Ground-state phase diagram of the 3-state Potts model on the strained honeycomb lattice

The infinite strained honeycomb lattice has sites (0,0), (0,2), repeated with periods (1,3) and (−1,3), with metric R² = 4x² + y². Each site has one of 3 colours s, and H = Σ J δ(sᵢ, sⱼ), counting each pair once, with couplings labelled by symmetry class.

class | R² | example | pairs per site
1 | 4 | (0,0) to (0,2) | 1/2
2 | 5 | (1,−1) to (0,0) | 1
5 | 20 | (0,0) to (2,2) | 1

Bound the ground-state energy per site, E₀, for all real J₁, J₂ and J₅.

With spatial averages P = ⟨δ(sᵢ, sⱼ)⟩, the energy per site is E = (1/2)J₁P₁ + J₂P₂ + J₅P₅. An inequality that holds in every state of a small cluster can be averaged over all the cluster's symmetry images. That makes it a linear constraint on these moments in any configuration, periodic or not. Below, a, b, c, … are the values on a cluster's sites, in order, and brackets give the classes of their pairs.

On the 4-site cluster a (0,2), b (0,0), c (1,−1), d (2,0) [ab in class 1; bc, cd in 2; da in 5], one of a = b, b = c, c = d, d ≠ a must fail. Their failure rates obey (1 − P₁) + 2(1 − P₂) + (P₅) ≥ 1, or L₁ = 2 − P₁ − 2P₂ + P₅ ≥ 0.
On the 4-site cluster a (1,−1), b (2,0), c (0,2), d (0,0) [cd in 1; ab, da in 2; bc in 5], one of a = b, b = c, c ≠ d, d = a must fail. Their failure rates obey 2(1 − P₂) + (1 − P₅) + (P₁) ≥ 1, or L₂ = 2 + P₁ − 2P₂ − P₅ ≥ 0.
On a (1,−3), b (1,−1), c (0,0), d (2,0), e (0,2), with [ab] for δ(a, b), add these lines, whose means follow the arrows:
  [ab] + [ce] → 2P₁
  3[bd] + [bc] → 4P₂
  −3[de] → −3P₅
  [ac] + [ad] − 2[be] → 0, in a further class 3, with R² = 13
Over 3⁵ states the least sum is −2, so L₃ = 2 + 2P₁ + 4P₂ − 3P₅ ≥ 0.

These, with the obvious P₁ ≥ 0, 1 − P₁ ≥ 0, P₂ ≥ 0, P₅ ≥ 0 and 1 − P₅ ≥ 0, enclose a polytope with 10 vertices. As E is linear, its least value at a vertex bounds E₀ from below.

vertex | k with Lₖ = 0 | P₁ | P₂ | P₅ | E
I | 1, 2 | 1 | 1 | 1 | (J₁ + 2J₂ + 2J₅)/2
II | – | 0 | 0 | 0 | 0
III | 1 | 1 | 1/2 | 0 | (J₁ + J₂)/2
IV | – | 1 | 0 | 1 | (J₁ + 2J₅)/2
V | 1, 2 | 0 | 1 | 0 | J₂
VI | 2 | 0 | 1/2 | 1 | (J₂ + 2J₅)/2
VII | – | 1 | 0 | 0 | J₁/2
VIII | 3 | 1/2 | 0 | 1 | (J₁ + 4J₅)/4
IX | 3 | 0 | 1/4 | 1 | (J₂ + 4J₅)/4
X | 3 | 0 | 0 | 2/3 | 2J₅/3

Periodic structures realize these:
I: colour 1 everywhere.
II: colour 1 where y ≡ 2 mod 3; otherwise colour 2 (2-site cell).
III: colour 1 where 3x − y ≡ 0, 10 mod 12; otherwise colour 2 (4-site cell).
IV: colour 1 where x ≡ 0 mod 2; otherwise colour 2 (4-site cell).
V: colour 1 where y ≡ 0, 5 mod 6; otherwise colour 2 (4-site cell).
VI: colour 1 where x + y ≡ 0 mod 4; otherwise colour 2 (4-site cell).
VII: colour 1 where x ≡ 0 mod 3; colour 2 for 1; otherwise colour 3 (6-site cell).
VIII: colour 1 at (0,0), (2,2); colour 2 at (2,0), (0,2); otherwise colour 3, with periods (2,6), (−2,6) (8-site cell).
IX: colour 1 at (0,0), (2,2); colour 2 at (1,−1), (1,3); otherwise colour 3, with periods (2,6), (−2,6) (8-site cell).
X: colour 1 at (1,−3), (3,−1), (0,0), (2,2), (4,2), (2,6); colour 2 at (2,−4), (2,0), (4,0), (0,2), (3,3), (1,5); otherwise colour 3, with periods (3,9), (−3,9) (18-site cell).

As all 10 are realized, the bound is always exact. A realized vertex is a ground state wherever no adjacent vertex (in brackets) is lower, for example:
IV: J₂ ≥ 0 (I), J₅ ≤ 0 (VII), J₁ ≤ 0 (VIII).
V: J₁ + 2J₅ ≥ 0 (I), J₂ ≤ 0 (II), J₁ ≥ J₂ (III), 2J₅ ≥ J₂ (VI).
VI: J₁ + J₂ ≥ 0 (I), J₂ ≥ 2J₅ (V), J₂ ≤ 0 (IX).
VII: J₁ ≤ 0 (II), J₂ ≥ 0 (III), J₅ ≥ 0 (IV).
VIII: J₁ ≥ 0 (IV), J₂ ≥ J₁ (IX), 3J₁ + 4J₅ ≤ 0 (X).
IX: J₂ ≥ 0 (VI), J₁ ≥ J₂ (VIII), 3J₂ + 4J₅ ≤ 0 (X).
X: J₅ ≤ 0 (II), 3J₁ + 4J₅ ≥ 0 (VIII), 3J₂ + 4J₅ ≥ 0 (IX).

The last table starts from the box in which each moment has its own range, and admits the Lₖ by cluster size. It counts the region's vertices and those that a structure realizes. The searches whose results were kept took 0.08 s, with candidate clusters and inequalities already listed.

inequalities | vertices | realized | relative volume
none | 8 | 5 | 1.21
up to 4 sites | 8 | 7 | 1.01
up to 5 sites | 10 | 10 | 1.00